Inner projections for a two-electron quantum dot, with screened Coulomb repulsion

Two electrons in ℝ² have H = ½(p₁² + p₂² + r₁² + r₂²) + V in oscillator units, with V = 8/(4r + r³) at distance r. E is the second level with relative angular momentum 3 (a triplet) and an unexcited centre of mass.

Bounds are rounded outwards (lower ones down, upper ones up). Gaps come from the printed numbers.

Write the state as f(r) times the free r³ exp(−r²/4). On f, H = 5 + K + V, and means ⟨…⟩ have the weight r⁷ exp(−r²/2). Here Krᵏ = k rᵏ − k(k + 6) rᵏ⁻², so Kr = −7/r + r and Kr² = −16 + 2r². Its levels are 0, 2, 4, 6, … ⟨Krᵏ⟩ = 0 and ⟨r⟩ = μ = (35/16)√(π/2) ≈ 2.741625 give ⟨r⁻¹⟩ = (1/7)μ, ⟨r²⟩ = 8, ⟨r³⟩ = 9μ, ⟨r⁴⟩ = 80, ⟨r⁵⟩ = 99μ, ⟨r⁶⟩ = 960 and ⟨r⁷⟩ = 1287μ.

Schwarz's inequality gives V ≥ |g⟩⟨g|/⟨g²/V⟩ for any g. Choosing g = (K − ε)f makes this weaker repulsion solvable: it lifts as many of K's levels above ε as the quadratic form G = ⟨fg⟩ + ⟨g²/V⟩ has negative directions. Try f = 1 − (1/8)r², with Kf = 2 − (1/4)r² and 1/V = (4r + r³)/8:
⟨f²⟩ = ⟨1 − (1/4)r² + (1/64)r⁴⟩ = 1 − 2 + 5/4 = 1/4
⟨(4r + r³)f²⟩ = ⟨4r − (3/16)r⁵ + (1/64)r⁷⟩ = 4μ − (297/16)μ + (1287/64)μ = (355/64)μ.
So G ≈ 1.9009(ε − 2)² − 0.25000(ε − 2), negative from 2.000 to 2.132. Hence E − 5 ≥ 2.131.

At ε = 2.285, one of two levels must be lifted:
f = 1 + 1.03r − 0.467r²
g = −7.21/r + 5.187 − 1.32355r + 0.133095r²
⟨fg⟩ ≈ ⟨−7.21/r − 2.2393 + 7.38613r − 3.6524905r² + 0.7551857r³ − 0.062155365r⁴⟩ ≈ −0.37161
⟨g²/V⟩ ≈ ⟨25.99205/r − 37.39827 + 29.493293r − 17.174436r² + 7.3150761r³ − 2.1323751r⁴ + 0.40042116r⁵ − 0.044039472r⁶ + 0.0022142849r⁷⟩ ≈ 0.37037.
G ≈ −0.00124 < 0, so E − 5 ≥ 2.285. Bazley's projection on 2, 3, 4, 8 and 16 of K's eigenfunctions gives 2.171, 2.245, 2.272, 2.2904 and 2.29201.

Building f from the first n of 1, r, r², …, with Rayleigh–Ritz in the same, encloses E − 5. Gaps are relative to V's shift of this level, about 0.292.
n | lower | upper | gap | time
3 | 2.2859 | 2.2926 | 2.3% | 40 ms
4 | 2.29184 | 2.29215 | 0.11% | 10 ms
6 | 2.2921202 | 2.2921300 | 0.0034% | 20 ms
8 | 2.292129639 | 2.292129676 | 1.3×10⁻⁵% | 30 ms
So 7.292129639 ≤ E ≤ 7.292129676.